Certifying the spin gap of a 12-site piece of the triangular lattice in the Hubbard model

The sites, with one orbital each, lie on a triangular grid:

               1
     2   3   4
   5       6   7   8
 9  10          11  12

The 16 nearest-neighbour bonds are 2–3–4, 6–7–8, 9–10, 11–12, 1–4, 2–5, 3–6, 4–6, 4–7, 5–9, 5–10, 7–11, 8–11 and 8–12. The Hamiltonian is H = −Σ tᵢⱼhᵢⱼ + U Σ nᵢ↑nᵢ↓, where hᵢⱼ = Σσ (c†ᵢσ cⱼσ + h.c.) hops along a bond. The hopping tᵢⱼ is −0.5 on 3–4, and −1 on the other bonds, with U = 8.

For 10 electrons in this finite lattice model, E(S) is the lowest energy with total spin S. Which spin lies lowest, and by how much?

Bounds are rounded outwards (lower ones down, upper ones up). Gaps and ratios come from the rounded numbers.

The one-electron levels are −2.032, −1.692, −1.401, −1 (twice), −0.948, −0.268, 0.283, 0.889, 1.948, 2.242 and 2.981, so 10 free electrons close a shell below a gap of 0.052. The table has the first four of the six possible spins.

S | multiplets | free electrons | E(S) ≤ (Lanczos vector)
0 | 169,884 | −14.25 | −7.4160
1 | 283,140 | −14.20 | −7.4564
2 | 141,570 | −13.47 | −7.2884
3 | 30,030 | −11.78 | −6.8872

The trial states suggest Δ = E(0) − E(1) ≈ 0.0404, but a positive lower bound on Δ needs a lower bound on E(0) above −7.4564. We minimize ⟨H⟩ over moments for which ⟨A†B⟩ is a positive semidefinite matrix, and verify the dual solution in interval arithmetic. The sector enters as ⟨A†Z⟩ = 0 for Z = Σnᵢ − 10 and the total Sᶻ − S and S⁺, which annihilate a multiplet's top state. Moments are averaged over the four permutations of the sites that preserve H. Rung 0 draws A and B from 1, cᵢσ, nᵢ, nᵢ↑nᵢ↓, cᵢ↑cᵢ↓ and the spins Sᵢ, and each later rung adds a family, all together with adjoints, spin-rotated images and i ↔ j.

rung | added | moments | seconds | E(0) ≥ | E(1) ≥ | Δ ≥ | Δ ≤
0 | – | 347 and 635 | 0.4 | −14.2008 | −14.1925 | −6.7444 | 6.7765
1 | nᵢ↓cᵢ↑ on the 12 sites | 486 and 913 | 0.7 | −10.1071 | −9.9428 | −2.6507 | 2.5268
2 | Sᶻᵢcⱼ↑ + S⁻ᵢcⱼ↓ on the 16 bonds | 1128 and 2263 | 6.2 | −8.2444 | −8.2006 | −0.7880 | 0.7846
3 | Sᶻᵢcₖ↑ + S⁻ᵢcₖ↓ on the 14 pairs i, k two bonds apart | 2096 and 4418 | 28 | −8.1523 | −8.1090 | −0.6959 | 0.6930

No rung proves Δ > 0: the last leaves 0.7363 between the bounds on E(0), which is 18 times the expected gap. The differences of each rung's two lower bounds, −0.1643, −0.0438 and −0.0433 from rung 1 on, are only estimates, and rungs 1, 2 and 3 have the sign opposite to the trial states'.

Fixing Sᶻ = 0 alone could never prove this order, since the triplet has such a component too. At rung 1 the bound with no condition on the spin is −10.1071, against −10.1071 for S = 0.

Some uncertified moments at rung 3, beside the symmetry-averaged trial states', are:

moment | S = 0, optimum | S = 0, trial | S = 1, optimum | S = 1, trial
⟨Sᶻ₁⟩ | 0.000 | 0.000 | 0.035 | 0.064
⟨Sᶻ₂⟩ | 0.000 | 0.000 | −0.009 | −0.104
⟨Sᶻ₃⟩ | 0.000 | 0.000 | 0.059 | 0.158
⟨Sᶻ₄⟩ | 0.000 | 0.000 | 0.002 | −0.041
⟨Sᶻ₅⟩ | 0.000 | 0.000 | 0.043 | 0.081
⟨Sᶻ₆⟩ | 0.000 | 0.000 | 0.032 | −0.104
⟨Sᶻ₇⟩ | 0.000 | 0.000 | 0.015 | −0.031
⟨Sᶻ₈⟩ | 0.000 | 0.000 | 0.196 | 0.259
⟨h₁₄⟩ | −0.901 | −0.901 | −0.892 | −0.903
⟨h₂₃⟩ | −0.827 | −0.694 | −0.823 | −0.736
⟨h₂₅⟩ | −0.888 | −0.886 | −0.882 | −0.871
⟨h₃₄⟩ | −0.232 | −0.157 | −0.232 | −0.174
⟨h₃₆⟩ | −0.757 | −0.767 | −0.748 | −0.715
⟨h₄₆⟩ | −0.534 | −0.398 | −0.531 | −0.442
⟨h₄₇⟩ | −0.579 | −0.554 | −0.583 | −0.561
⟨h₅₉⟩ | −0.632 | −0.700 | −0.637 | −0.698
electrons per orbital at −1.401 | 1.453 | 1.444 | 1.449 | 1.444
electrons per orbital at −1.000 | 1.079 | 1.000 | 1.070 | 1.000
electrons per orbital at −0.948 | 1.293 | 1.406 | 1.274 | 1.340
electrons per orbital at −0.268 | 0.629 | 0.486 | 0.655 | 0.572

For other values of U the first rungs give these lower bounds on Δ.

U | E(1) ≤ | E(0) ≤ | difference | rung 1 | rung 2
−8 | −39.330 | −44.279 | −4.949 | −6.345 | −5.995
−2 | −19.090 | −19.956 | −0.866 | −1.641 | −1.336
1 | −12.425 | −12.426 | −0.001 | −0.499 | −0.140
2 | −11.064 | −11.063 | 0.001 | −0.959 | −0.287
4 | −9.213 | −9.196 | 0.017 | −1.763 | −0.543
16 | −6.294 | −6.259 | 0.035 | −3.244 | −0.969